Proving Temple's hypothesis for ¹Σ⁺, ³Σ⁺ and ³Π in FN¹⁴⁺ at R = 0.25 bohr

Two electrons move in the continuum around fixed nuclei: F and N are a distance R apart, where R = 0.25. In atomic units Ĥ = h₁ + h₂ + 1/r₁₂, with h = −∇²/2 − 9/r_F − 7/r_N. Energies omit the nuclear repulsion, 63/0.25 = 252. The point group is C∞v, of whose rotations about the z axis only multiples of 45° are used to sort the states. In each of the sectors ¹Σ⁺ (totally symmetric), ³Σ⁺ and ³Π (transforming like x), the levels are E₀ ≤ E₁ ≤ …, with each multiplet counted once. How much repulsion must a bound on E₁ keep for Temple's inequality to bound E₀?

Bounds are rounded outwards (lower ones and ρ down, upper ones up). Gaps and widths come from the printed numbers, and the gaps are rounded up.

For a normalized ψ of K symmetrized correlated Gaussians, λ = ⟨Ĥ⟩ is an upper bound and r = (Ĥ − λ)ψ is the residual. If λ < ρ ≤ E₁, then (Ĥ − E₀)(Ĥ − ρ) ≥ 0, which gives Temple's E₀ ≥ λ − ‖r‖²/(ρ − λ). Even with half its kinetic energy, h is certified to stay above −113. So with T the electrons' kinetic energy and any s > 0, Ĥ + c ≥ (T + s)/2 for c = 226 + s/2. Dividing the product by Ĥ + c discounts the residual's short wavelengths, and gives the weighted bound E₀ ≥ λ − μ(ρ + c)/(ρ − λ) for a certified μ ≥ 2⟨r|(T + s)⁻¹|r⟩. Both norms are rounded up far enough to cover the rounding of λ.

The states of h below −10.5 are counted by the eigenvalues above 1 of its Birman–Schwinger kernel. Expanding that in 1300 Sturmians, with a bound on the rest, shows that eigenvalue number 15 is at most 0.916, so there are only 14: 6×σ + 3×π + δ. Gaussian orbitals |i⟩ approximate those, and 3×σ + 2×π more, marked °, allow for correlation. Bounds on their residuals prove h ≥ Σ eᵢ|i⟩⟨i| − 10.5(1 − P), where P projects on all 21. These are the main ones used below, with their radius about the centre of charge, their mean inverse distance from each kind of centre (which shows where they sit) and their e:

orbital | √⟨r²⟩ | ⟨1/r_F⟩ | ⟨1/r_N⟩ | e
1σ | 0.189 | 8.26 | 5.62 | −71.923
2σ | 0.279 | 5.22 | 6.36 | −42.130
1π | 0.402 | 3.15 | 3.00 | −27.514
3σ | 0.553 | 2.70 | 2.31 | −23.296
4σ | 0.74 | 1.97 | 2.16 | −16.252
5σ | 0.65 | 2.00 | 2.02 | −15.078
2π | 0.69 | 1.83 | 1.85 | −14.503
3π | 0.93 | 1.52 | 1.48 | −12.878
6σ | 1.1 | 1.35 | 1.22 | −11.437
7σ° | 0.50 | 5.68 | 7.34 | −4.139
4π° | 0.49 | 3.59 | 3.99 | −3.114
8σ° | 0.43 | 5.11 | 5.17 | −2.647
5π° | 0.58 | 4.25 | 3.35 | −2.049
9σ° | 0.58 | 6.93 | 3.99 | 1.179

Without repulsion a configuration has its bare energy, the sum of its e. A state with an electron outside P is only known to lie above −71.923 − 10.5 = −82.423, a ceiling on every bound from these orbitals. Bazley's projection restores part of the repulsion: by Cauchy–Schwarz, 1/r₁₂ is at least the operator that is (Q r₁₂ Q)⁻¹ on a set Q of configurations and 0 elsewhere, so that replacement lowers every level. A bound is set either by an eigenvalue of the matrix inside Q or by something left outside. Q starts from the lowest two configurations. Each later step adds the lowest one outside if that holds the bound down, and otherwise the one that gains most at that step. The first few give a certificate: with their bare energies D on a diagonal and a rounded matrix M ≥ Q r₁₂ Q, completing squares in D + M⁻¹ − x leaves as many negative ones as there are eigenvalues below x. That is done with the exact M⁻¹ and shown rounded, without terms under 0.0005, and rounding M and x can leave it a little below the table's row for the same configurations. The conclusions use each table's last row, and not these short certificates. Each table also shows how far below λ the two bounds on E₀ fall with that ρ, rounded up.

¹Σ⁺ has 9·10/2 (σ⊗σ) + 5·6/2 (π⊗π) + 1·2/2 (δ⊗δ) = 61 configurations. With K = 256 (27 s), λ = −138.4026769, ‖r‖² = 31.0, s = 50, c = 251 and μ = 1.47×10⁻⁵.

added to Q | its bare energy | ρ set by | ρ | ρ − λ | Temple gap | weighted gap
nothing |  | 1σ 2σ | −114.06 | 24.3426769 | 1.28 | 0.0000827
(1σ)² | −71.923 − 71.923 = −143.846 | 1σ 2σ | −114.06 | 24.3426769 | 1.28 | 0.0000827
1σ 2σ | −71.923 − 42.130 = −114.053 | Q's matrix | −110.20 | 28.2026769 | 1.10 | 0.0000734
1σ 7σ° | −71.923 − 4.139 = −76.062 | Q's matrix | −110.06 | 28.3426769 | 1.10 | 0.0000731
1σ 4σ | −71.923 − 16.252 = −88.175 | Q's matrix | −109.78 | 28.6226769 | 1.09 | 0.0000726
2σ 8σ° | −42.130 − 2.647 = −44.777 | Q's matrix | −109.73 | 28.6726769 | 1.09 | 0.0000725
2σ 5σ | −42.130 − 15.078 = −57.208 | Q's matrix | −109.69 | 28.7126769 | 1.08 | 0.0000724
all 61 |  | Q's matrix | −109.38 | 29.0226769 | 1.07 | 0.0000718

Dropping the repulsion already gives ρ > λ. For the first three, with x = −110.069:

rows of M | rows of M⁻¹, to four decimals | diagonal of D + M⁻¹ − x
0.240  −0.025  −0.003 | 4.2119  0.4229  0.0912 | −29.5651
−0.025  0.263  −0.065 | 0.4229  3.9888  0.5921 | 0.0048
−0.003  −0.065  0.440 | 0.0912  0.5921  2.3608 | 36.3678

The quadratic form is about 36.368(v₃ + 0.003v₁ + 0.016v₂)² − 29.565(v₁ − 0.014v₂)² + 0.0012v₂². Outside Q nothing is below 1σ 3σ at −95.219, so E₁ ≥ −110.069, against the table's −110.06.

³Σ⁺ has 9·8/2 (σ⊗σ) + 5·4/2 (π⊗π) = 46 configurations. With K = 256 (24 s), λ = −110.865746, ‖r‖² = 28.8, s = 50, c = 251 and μ = 3.94×10⁻⁵.

added to Q | its bare energy | ρ set by | ρ | ρ − λ | Temple gap | weighted gap
nothing |  | 1σ 3σ | −95.22 | 15.645746 | 1.85 | 0.000393
1σ 2σ | −71.923 − 42.130 = −114.053 | 1σ 3σ | −95.22 | 15.645746 | 1.85 | 0.000393
1σ 3σ | −71.923 − 23.296 = −95.219 | Q's matrix | −93.39 | 17.475746 | 1.65 | 0.000356
1σ 6σ | −71.923 − 11.437 = −83.360 | Q's matrix | −93.33 | 17.535746 | 1.65 | 0.000355
1σ 9σ° | −71.923 + 1.179 = −70.744 | Q's matrix | −93.22 | 17.645746 | 1.64 | 0.000353
1π 5π° | −27.514 − 2.049 = −29.563 | Q's matrix | −93.21 | 17.655746 | 1.64 | 0.000353
2σ 4σ | −42.130 − 16.252 = −58.382 | Q's matrix | −93.19 | 17.675746 | 1.63 | 0.000352
all 46 |  | Q's matrix | −93.15 | 17.715746 | 1.63 | 0.000352

Dropping the repulsion already gives ρ > λ. For the first three, with x = −93.327:

rows of M | rows of M⁻¹, to four decimals | diagonal of D + M⁻¹ − x
0.362  −0.009  −0.003 | 2.7638  0.0493  0.0144 | −17.9622
−0.009  0.546  −0.142 | 0.0493  1.8984  0.2542 | 0.0064
−0.003  −0.142  1.061 | 0.0144  0.2542  0.9766 | 10.9436

The quadratic form is about −17.962(v₁ − 0.003v₂ − 0.001v₃)² + 10.944(v₃ + 0.023v₂)² + 0.0007v₂². Outside Q nothing is below 1σ 4σ at −88.175, so E₁ ≥ −93.327.

³Π has 9·5 (σ⊗π) + 5·1 (π⊗δ) = 50 configurations. With K = 256 (22 s), λ = −96.72740, ‖r‖² = 38.5, s = 50, c = 251 and μ = 0.000353. This ψ also reaches ³Φ, which Bazley's bound puts above −82.423.

added to Q | its bare energy | ρ set by | ρ | ρ − λ | Temple gap | weighted gap
nothing |  | 1σ 2π | −86.43 | 10.29740 | 3.74 | 0.00565
1σ 1π | −71.923 − 27.514 = −99.437 | 1σ 2π | −86.43 | 10.29740 | 3.74 | 0.00565
1σ 2π | −71.923 − 14.503 = −86.426 | Q's matrix | −84.93 | 11.79740 | 3.27 | 0.00497
1σ 4π° | −71.923 − 3.114 = −75.037 | 1σ 3π | −84.81 | 11.91740 | 3.24 | 0.00493
1σ 3π | −71.923 − 12.878 = −84.801 | Q's matrix | −84.79 | 11.93740 | 3.23 | 0.00492
1σ 5π° | −71.923 − 2.049 = −73.972 | Q's matrix | −84.79 | 11.93740 | 3.23 | 0.00492
2σ 1π | −42.130 − 27.514 = −69.644 | Q's matrix | −84.78 | 11.94740 | 3.23 | 0.00492
all 50 |  | Q's matrix | −84.76 | 11.96740 | 3.22 | 0.00491

Dropping the repulsion already gives ρ > λ. For the first three, with x = −84.791:

rows of M | rows of M⁻¹, to four decimals | diagonal of D + M⁻¹ − x
0.431  −0.014  0.004 | 2.3218  0.0482  −0.0022 | −12.3242
−0.014  0.666  −0.172 | 0.0482  1.6703  0.6495 | 0.0353
0.004  −0.172  0.442 | −0.0022  0.6495  2.5152 | 12.2692

The quadratic form is about −12.324(v₁ − 0.004v₂)² + 12.269(v₃ + 0.053v₂)² + 0.0011v₂². Outside Q nothing is below 1σ 3π at −84.801, so E₁ ≥ −84.801.

Below, E₀ is enclosed by λ and the smallest gap. Separate Ritz calculations bound E₁ from above. The width of E₀'s enclosure is given relative to the ionization energy (the ion's ground energy, from a separate trial function, less this level's upper bound: −71.918 + 138.402 = 66.484 for ¹Σ⁺, −71.918 + 110.865 = 38.947 for ³Σ⁺, −71.918 + 96.727 = 24.809 for ³Π).

sector | leading configurations of E₀ → E₁ (uncertified) | E₀ | width | E₁ | E₁ − E₀
¹Σ⁺ | (1σ)² (over 99%) → 1σ 2σ (over 99%) | [−138.4027487, −138.4026769] | 0.00011% | [−109.38, −108.890] | [29.022, 29.513]
³Σ⁺ | 1σ 2σ (over 99%) → 1σ 3σ (over 99%) | [−110.866098, −110.865746] | 0.00090% | [−93.15, −93.103] | [17.715, 17.764]
³Π | 1σ 1π (over 99%) → 1σ 2π (over 99%) | [−96.73231, −96.72740] | 0.020% | [−84.76, −84.648] | [11.967, 12.085]

The second Ritz value of ψ's Gaussians, −108.879 in ¹Σ⁺, −93.051 in ³Σ⁺ and −84.207 in ³Π, is above E₁ and would be a false ρ. The lowest triplet is ³Σ⁺, as the same methods give ³Π ≥ −96.73231, ³Δ ≥ −84.137 and at least −82.423 in every other sector.